Relaxation rate of a birth–death process with self-repressed production

A count n = 0, 1, 2, … rises by one at rate b(n) = 40/(n + 6) (self-repressed production) and falls by one at rate d(n) = 0.5n + 8n/(n + 4) (decay + Michaelis–Menten removal). Bound the generator's gap Δ, with no cut-off on n.

Bounds are rounded outwards (lower ones down, upper ones up), and the constant B in Hardy's inequality is rounded up. Percentages come from the printed bounds.

For any observable f, the differences f(n+1) − f(n) decay under a tridiagonal matrix whose row n is −d(n), a(n) = b(n) + d(n+1), −b(n+1). Constants drop out, so its lowest level is Δ. A positive trial vector with successive ratios v(n) gives Chen's Barta-type bound Δ ≥ inf κ(n), κ = a(n) − d(n)/v(n−1) − b(n+1)v(n).
With v = 1, κ = (n⁴ + 22n³ + 323n² + 2190n + 5128)/[2(n + 7)(n + 5)(n + 6)(n + 4)], and runs 3.05, 2.28, 1.82, 1.52, 1.31, 1.16, …. Its infimum is the limit n → ∞, so Δ ≥ 1/2.
With v = 7/6, κ = (3n⁵ + 135n⁴ + 1583n³ + 9633n² + 37870n + 74088)/[42(n + 7)(n + 5)(n + 6)(n + 4)], and runs 2.1, 367/210, 605/378, 685/441, 1.56, 1.60, …. Its least value is at n = 3, so Δ ≥ 685/441.

From π(n+1)/π(n) = b(n)/d(n+1), the equilibrium π runs 0.0464, 0.1472, 0.2295, 0.2328, 0.1724, 0.0993, 0.0463, 0.0180, 0.0059, …, with median 3. Hardy's inequality gives Δ ≥ 1/(4B), where B is the largest product of a tail's probability and the resistance Σ1/(πb) between it and the median. From the unrounded π, the largest on each side are 0.1936 × 2.060 for n ≤ 1 and 0.1717 × 2.416 for n ≥ 5. So Δ ≥ 1/(4 × 0.415) ≥ 0.602.

To force κ ≥ x, take p(n) = b(n+1)v(n) from the pivots p(n) = a(n) − x − b(n)d(n)/p(n−1):
n | b | d | a | p at x = 1.61, rounded down | at 1.63, up
0 | 20/3 | 0 | 263/30 | 7.15 | 7.14
1 | 40/7 | 2.1 | 197/21 | 6.09 | 6.08
2 | 5 | 11/3 | 139/14 | 5.3 | 5.29
3 | 40/9 | 69/14 | 94/9 | 4.7 | 4.68
4 | 4 | 6 | 197/18 | 4.22 | 4.19
5 | 40/11 | 125/18 | 629/55 | 3.84 | 3.78
6 | 10/3 | 7.8 | 787/66 | 3.54 | 3.42
7 | 40/13 | 189/22 | 484/39 | 3.33 | 3.06
8 | 20/7 | 28/3 | 2347/182 | 3.27 | 2.56
9 | 8/3 | 261/26 | 281/21 | – | 1.3
10 | 2.5 | 75/7 | 208/15 | – | −8.36
As p(8) ≥ (6/5)b(9), continue with v = 6/5. Then κ(9 + j) − 1.61 ≥ (25j⁵ + 1742j⁴ + 44411j³ + 519478j² + 2766024j + 5314560)/[300(j + 16)(j + 14)(j + 15)(j + 13)] ≥ 0, so Δ ≥ 1.61. The pivot −8.36 shows that a finite block has a level at or below 1.63, so Δ ≤ 1.63.

The same two tests, with x optimized:
pivots kept | tail v | Δ ≥ | Δ ≤ | width over the best upper bound | seconds
2 | 7/6 | 1.553 | 5.60 | 250% | 0.2
4 | 6/5 | 1.569 | 2.90 | 82% | 0.2
6 | 7/6 | 1.606 | 1.98 | 23% | 0.2
9 | 9/8 | 1.61885 | 1.647 | 1.7% | 0.2
11 | 10/9 | 1.61913 | 1.6218 | 0.16% | 0.2
13 | 11/10 | 1.61915 | 1.61931 | 0.0099% | 0.2
15 | 11/10 | 1.61916 | 1.61917 | <0.001% | 0.2

So 1.61916 ≤ Δ ≤ 1.61917, a width of under 0.001% of the upper bound. Hardy reaches 37% of that bound, and v = 7/6 reaches 96%. The test function n has ⟨b⟩/Var n ≈ 4.62/2.75, about 1.04 times that bound (uncertified).